The Neumann gap of a polyomino of 20 squares

· · · A · ·
· · B C D ·
E F G H I ·
J K L M N O
P Q R · · S
· T · · · ·

With ∂ψ/∂n = 0 on the boundary of these 20 unit squares, the continuum −∇² has λ₁ = 0. Bound λ₂. Where does the comparison with a graph lose?

Bounds are rounded outwards (lower ones down, upper ones up). Widths come from the printed bounds.

Let m be the mean of ψ on a square. Over adjacent pairs, Σ(m − m′)² ≤ ∫|∇ψ|², and the variance within the squares is at most ∫|∇ψ|²/π². Adding the variances between and within them gives 1/λ₂ ≤ 1/a + 1/π², where a is the gap of the squares' graph Laplacian.

Dropping CH, DI, JK, KL, LM, MN, PQ and QR leaves a tree. Join every pair of squares by its path. By Cauchy–Schwarz, 20/a is at most the largest total length of the paths through one link.

link | smaller side | sizes | each side's summed distances to it | total length
FG | EFJKPQT | 7, 13 | 12, 29 | 7×13 + 13×12 + 7×29 = 450
GH | HIMNOS | 6, 14 | 11, 31 | 6×14 + 14×11 + 6×31 = 424
HI | INOS | 4, 16 | 6, 46 | 4×16 + 16×6 + 4×46 = 344
BG | ABCD | 4, 16 | 5, 39 | 4×16 + 16×5 + 4×39 = 300
IN | NOS | 3, 17 | 3, 62 | 3×17 + 17×3 + 3×62 = 288
BC | ACD | 3, 17 | 2, 55 | 3×17 + 17×2 + 3×55 = 250
EF | EJP | 3, 17 | 3, 48 | 3×17 + 17×3 + 3×48 = 246
FK | KQT | 3, 17 | 3, 48 | 3×17 + 17×3 + 3×48 = 246
NO | OS | 2, 18 | 1, 79 | 2×18 + 18×1 + 2×79 = 212
EJ | JP | 2, 18 | 1, 65 | 2×18 + 18×1 + 2×65 = 184
KQ | QT | 2, 18 | 1, 65 | 2×18 + 18×1 + 2×65 = 184
GL | LR | 2, 18 | 1, 45 | 2×18 + 18×1 + 2×45 = 144
OS | S | 1, 19 | 0, 97 | 19 + 97 = 116
JP | P | 1, 19 | 0, 83 | 19 + 83 = 102
QT | T | 1, 19 | 0, 83 | 19 + 83 = 102
AC | A | 1, 19 | 0, 73 | 19 + 73 = 92
CD | D | 1, 19 | 0, 73 | 19 + 73 = 92
LR | R | 1, 19 | 0, 63 | 19 + 63 = 82
HM | M | 1, 19 | 0, 55 | 19 + 55 = 74

So a ≥ 2/45 and λ₂ ≥ 0.0442. The full Laplacian has the diagonal (1, 2, 4, 2, 2, 3, 4, 4, 3, 3, 4, 4, 3, 3, 2, 2, 4, 2, 1, 1). With 0.186 taken off it, the pivots are 0.814, 1.81, 2.03, 1.32, 1.81, 2.26, 2.62, 2.42, 1.14, 2.09, 2.42, 2.38, 0.987, −1.76, 2.38, 1.32, 2.66, 1.66, 0.156, 0.0031. Only N's is negative, so a > 0.186 and λ₂ ≥ 0.182. From above, try a bilinear ψ with these corner values:

  ·   ·   ·   8   8   ·   ·
  ·   ·   3   6   8   9   ·
−12 −10  −2   4   8  10   ·
−13 −11  −6   1   8  14  19
−14 −13  −9  −3   8  18  20
−15 −14 −12  −9   ·  22  22
  · −15 −15   ·   ·   ·   ·

Summed from A to T, ∫|∇ψ|² = (16 + 204 + 64 + 16 + 30 + 300 + 328 + 204 + 136 + 28 + 160 + 328 + 526 + 424 + 120 + 12 + 82 + 252 + 64 + 34)/6 = 1664/3, ∫ψ² = (2032 + 372 + 1552 + 2764 + 4776 + 2040 + 184 + 1092 + 3664 + 5866 + 3502 + 814 + 700 + 5392 + 11400 + 7062 + 5224 + 2574 + 15160 + 7072)/36 = 41621/18 and ∫ψ = 0. Without its mean, ψ gives λ₂ ≤ 0.240. On triangles of diameter h, Crouzeix–Raviart elements with Liu's correction, and conforming linear ones, give these lower and upper bounds:

h | edges | lower | upper | width/upper | time
1 | 133 | 0.199 | 0.242 | 18% | 10 ms
1/2 | 506 | 0.210 | 0.227 | 7.5% | 20 ms
1/4 | 1972 | 0.2155 | 0.2218 | 2.8% | 50 ms
1/8 | 7784 | 0.2173 | 0.2198 | 1.1% | 0.3 s (also bounding λ₃ to λ₆)

Test each step on an accurate normalized trial state, of energy 0.2185 (uncertified). Its Σ(m − m′)² is 0.1864, which is 85% of that energy. Its means carry 98.3% of the norm, and their Rayleigh quotient on the graph is 0.190, against a ≈ 0.186. The largest jumps in m are 0.17 at LM, 0.16 at MN, 0.13 at FG and 0.13 at NO.